Proving Temple's hypothesis for ¹A′, ³A′ and ³A″ in LiH₂³⁺ (isosceles triangle with apex angle 90°, R = 0.8 bohr)

Two electrons move in the continuum around fixed nuclei: Li and H(2) are each a distance R from H(1), at an angle of 90°, where R = 0.8. In atomic units Ĥ = h₁ + h₂ + 1/r₁₂, with h = −∇²/2 − 3/r_Li − 1/r_H(1) − 1/r_H(2). Energies omit the nuclear repulsion, 1/0.8 + 3/0.8 + 3/1.1314 ≈ 7.652. The point group is Cs, with Li at (0.36, 0, 0), H(1) at (−0.36, −0.36, 0) and H(2) at (−0.72, 0.36, 0). In each of the sectors ¹A′ (totally symmetric), ³A′ and ³A″ (transforming like z), the levels are E₀ ≤ E₁ ≤ …, with each multiplet counted once. How much repulsion must a bound on E₁ keep for Temple's inequality to bound E₀?

Bounds are rounded outwards (lower ones and ρ down, upper ones up). Gaps and widths come from the printed numbers, and the gaps are rounded up.

For a normalized ψ of K symmetrized correlated Gaussians, λ = ⟨Ĥ⟩ is an upper bound and r = (Ĥ − λ)ψ is the residual. If λ < ρ ≤ E₁, then (Ĥ − E₀)(Ĥ − ρ) ≥ 0, which gives Temple's E₀ ≥ λ − ‖r‖²/(ρ − λ). Even with half its kinetic energy, h is certified to stay above −11.5. So with T the electrons' kinetic energy and any s > 0, Ĥ + c ≥ (T + s)/2 for c = 23 + s/2. Dividing the product by Ĥ + c discounts the residual's short wavelengths, and gives the weighted bound E₀ ≥ λ − μ(ρ + c)/(ρ − λ) for a certified μ ≥ 2⟨r|(T + s)⁻¹|r⟩. Both norms are rounded up far enough to cover the rounding of λ.

The states of h below −0.61 are counted by the eigenvalues above 1 of its Birman–Schwinger kernel. Expanding that in 1950 Sturmians, with a bound on the rest, shows that eigenvalue number 31 is at most 0.933, so there are only 30: 20×a′ + 10×a″. Gaussian orbitals |i⟩ approximate those, and 8×a′ + 4×a″ more, marked °, allow for correlation. Bounds on their residuals prove h ≥ Σ eᵢ|i⟩⟨i| − 0.61(1 − P), where P projects on all 42. These are the main ones used below, with their radius about the centre of charge, their mean inverse distance from each kind of centre (which shows where they sit) and their e:

orbital | √⟨r²⟩ | ⟨1/r_Li⟩ | ⟨1/r_H(1)⟩ | ⟨1/r_H(2)⟩ | e
1a′ | 0.625 | 2.95 | 1.39 | 0.97 | −6.714
2a′ | 1.06 | 1.23 | 1.43 | 1.48 | −3.503
3a′ | 1.28 | 0.97 | 1.05 | 0.92 | −2.728
1a″ | 1.35 | 0.95 | 0.87 | 0.76 | −2.558
4a′ | 1.8 | 0.88 | 0.66 | 0.55 | −2.197
5a′ | 2.2 | 0.63 | 0.64 | 0.69 | −1.512
6a′ | 2.4 | 0.56 | 0.58 | 0.61 | −1.451
2a″ | 2.3 | 0.56 | 0.55 | 0.56 | −1.395
3a″ | 2.4 | 0.51 | 0.51 | 0.48 | −1.322
9a′ | 3.0 | 0.47 | 0.48 | 0.45 | −1.263
4a″ | 3.1 | 0.47 | 0.44 | 0.40 | −1.218
6a″ | 4.3 | 0.31 | 0.31 | 0.31 | −0.784
19a′ | 5.3 | 0.28 | 0.28 | 0.26 | −0.728
21a′° | 2.9 | 0.98 | 1.00 | 0.62 | −0.265
12a″° | 2.3 | 0.89 | 0.92 | 0.99 | −0.111

Without repulsion a configuration has its bare energy, the sum of its e. A state with an electron outside P is only known to lie above −6.714 − 0.61 = −7.324, a ceiling on every bound from these orbitals. Bazley's projection restores part of the repulsion: by Cauchy–Schwarz, 1/r₁₂ is at least the operator that is (Q r₁₂ Q)⁻¹ on a set Q of configurations and 0 elsewhere, so that replacement lowers every level. A bound is set either by an eigenvalue of the matrix inside Q or by something left outside. Q starts from the lowest two configurations. Each later step adds the lowest one outside if that holds the bound down, and otherwise the one that gains most at that step. The first few give a certificate: with their bare energies D on a diagonal and a rounded matrix M ≥ Q r₁₂ Q, completing squares in D + M⁻¹ − x leaves as many negative ones as there are eigenvalues below x. That is done with the exact M⁻¹ and shown rounded, without terms under 0.0005, and rounding M and x can leave it a little below the table's row for the same configurations. The conclusions use each table's last row, and not these short certificates. Each table also shows how far below λ the two bounds on E₀ fall with that ρ, rounded up.

¹A′ has 28·29/2 (a′⊗a′) + 14·15/2 (a″⊗a″) = 511 configurations. With K = 256 (24 s), λ = −11.7049248, ‖r‖² = 0.326, s = 5, c = 25.5 and μ = 4.23×10⁻⁶.

added to Q | its bare energy | ρ set by | ρ | ρ − λ | Temple gap | weighted gap
nothing |  | 1a′ 2a′ | −10.217 | 1.4879248 | 0.220 | 0.0000435
(1a′)² | −6.714 − 6.714 = −13.428 | 1a′ 2a′ | −10.217 | 1.4879248 | 0.220 | 0.0000435
1a′ 2a′ | −6.714 − 3.503 = −10.217 | 1a′ 3a′ | −9.442 | 2.2629248 | 0.145 | 0.0000301
1a′ 3a′ | −6.714 − 2.728 = −9.442 | Q's matrix | −9.283 | 2.4219248 | 0.135 | 0.0000284
1a′ 5a′ | −6.714 − 1.512 = −8.226 | Q's matrix | −9.262 | 2.4429248 | 0.134 | 0.0000282
1a′ 6a′ | −6.714 − 1.451 = −8.165 | Q's matrix | −9.254 | 2.4509248 | 0.134 | 0.0000281
1a′ 21a′° | −6.714 − 0.265 = −6.979 | Q's matrix | −9.245 | 2.4599248 | 0.133 | 0.0000280
all 511 |  | Q's matrix | −9.127 | 2.5779248 | 0.127 | 0.0000269

Dropping the repulsion already gives ρ > λ. For the first three, with x = −9.284:

rows of M | rows of M⁻¹, to four decimals | diagonal of D + M⁻¹ − x
0.729  −0.145  0.008 | 1.4082  0.1834  −0.0026 | −2.7358
−0.145  1.113  −0.044 | 0.1834  0.9236  0.0313 | −0.0094
0.008  −0.044  1.251 | −0.0026  0.0313  0.8005 | 0.6425

The quadratic form is about −2.736(v₁ − 0.067v₂ + 0.001v₃)² + 0.642(v₃ + 0.048v₂)² + 0.0014v₂². Outside Q nothing is below 1a′ 4a′ at −8.911, so E₁ ≥ −9.284, against the table's −9.283.

³A′ has 28·27/2 (a′⊗a′) + 14·13/2 (a″⊗a″) = 469 configurations. With K = 256 (26 s), λ = −9.353218, ‖r‖² = 0.428, s = 5, c = 25.5 and μ = 1.59×10⁻⁵.

added to Q | its bare energy | ρ set by | ρ | ρ − λ | Temple gap | weighted gap
nothing |  | 1a′ 3a′ | −9.442 | −0.088782 | no bound | no bound
1a′ 2a′ | −6.714 − 3.503 = −10.217 | 1a′ 3a′ | −9.442 | −0.088782 | no bound | no bound
1a′ 3a′ | −6.714 − 2.728 = −9.442 | 1a′ 4a′ | −8.911 | 0.442218 | 0.968 | 0.000597
1a′ 4a′ | −6.714 − 2.197 = −8.911 | Q's matrix | −8.719 | 0.634218 | 0.675 | 0.000421
1a′ 9a′ | −6.714 − 1.263 = −7.977 | Q's matrix | −8.705 | 0.648218 | 0.661 | 0.000412
3a′ 4a′ | −2.728 − 2.197 = −4.925 | Q's matrix | −8.697 | 0.656218 | 0.653 | 0.000408
1a′ 19a′ | −6.714 − 0.728 = −7.442 | Q's matrix | −8.694 | 0.659218 | 0.650 | 0.000406
all 469 |  | Q's matrix | −8.642 | 0.711218 | 0.602 | 0.000377

In this order it takes two configurations to lift ρ above λ. For the first three, with x = −8.72:

rows of M | rows of M⁻¹, to four decimals | diagonal of D + M⁻¹ − x
1.304  −0.030  −0.078 | 0.7693  0.0164  0.0349 | −0.7277
−0.030  1.385  0.012 | 0.0164  0.7224  −0.0043 | 0.0004
−0.078  0.012  1.714 | 0.0349  −0.0043  0.5850 | 0.3940

The quadratic form is about −0.728(v₁ − 0.022v₂ − 0.048v₃)² + 0.396(v₃ − 0.009v₂)² + 0.0007v₂². Outside Q nothing is below 1a′ 5a′ at −8.226, so E₁ ≥ −8.72, against the table's −8.719.

³A″ has 28·14 (a′⊗a″) = 392 configurations. With K = 256 (41 s), λ = −8.482473, ‖r‖² = 0.483, s = 5, c = 25.5 and μ = 2.10×10⁻⁵.

added to Q | its bare energy | ρ set by | ρ | ρ − λ | Temple gap | weighted gap
nothing |  | 1a′ 2a″ | −8.109 | 0.373473 | 1.30 | 0.000978
1a′ 1a″ | −6.714 − 2.558 = −9.272 | 1a′ 2a″ | −8.109 | 0.373473 | 1.30 | 0.000978
1a′ 2a″ | −6.714 − 1.395 = −8.109 | 1a′ 3a″ | −8.036 | 0.446473 | 1.09 | 0.000822
1a′ 3a″ | −6.714 − 1.322 = −8.036 | 1a′ 4a″ | −7.932 | 0.550473 | 0.878 | 0.000671
1a′ 4a″ | −6.714 − 1.218 = −7.932 | Q's matrix | −7.653 | 0.829473 | 0.583 | 0.000452
1a′ 6a″ | −6.714 − 0.784 = −7.498 | Q's matrix | −7.648 | 0.834473 | 0.579 | 0.000450
1a′ 12a″° | −6.714 − 0.111 = −6.825 | Q's matrix | −7.642 | 0.840473 | 0.575 | 0.000447
all 392 |  | Q's matrix | −7.625 | 0.857473 | 0.564 | 0.000438

Dropping the repulsion already gives ρ > λ. For the first three, with x = −7.653:

rows of M | rows of M⁻¹, to four decimals | diagonal of D + M⁻¹ − x
1.421  −0.125  0.005 | 0.7073  0.0400  −0.0014 | −0.9117
−0.125  2.208  −0.008 | 0.0400  0.4552  0.0015 | −0.0008
0.005  −0.008  2.307 | −0.0014  0.0015  0.4335 | 0.0505

The quadratic form is about −0.912(v₁ − 0.044v₂ + 0.002v₃)² + 0.0505(v₃ + 0.028v₂)² + 0.0009v₂². Outside Q nothing is below 1a′ 4a″ at −7.932, so E₁ ≥ −7.932.

Below, E₀ is enclosed by λ and the smallest gap. Separate Ritz calculations bound E₁ from above. The width of E₀'s enclosure is given relative to the ionization energy (the ion's ground energy, from a separate trial function, less this level's upper bound: −6.712 + 11.704 = 4.992 for ¹A′, −6.712 + 9.353 = 2.641 for ³A′, −6.712 + 8.482 = 1.770 for ³A″).

sector | leading configurations of E₀ → E₁ (uncertified) | E₀ | width | E₁ | E₁ − E₀
¹A′ | (1a′)² (97%) → 1a′ 2a′ (93%) | [−11.7049517, −11.7049248] | 0.00054% | [−9.127, −9.063] | [2.577, 2.642]
³A′ | 1a′ 2a′ (98%) → 1a′ 3a′ (97%) | [−9.353595, −9.353218] | 0.014% | [−8.642, −8.626] | [0.711, 0.728]
³A″ | 1a′ 1a″ (97%) → 1a′ 2a″ (91%) | [−8.482911, −8.482473] | 0.025% | [−7.625, −7.609] | [0.857, 0.874]

The second Ritz value of ψ's Gaussians, −9.051 in ¹A′, −8.568 in ³A′ and −7.565 in ³A″, is above E₁ and would be a false ρ. The lowest triplet is ³A′, as the same methods give ³A″ ≥ −8.482911.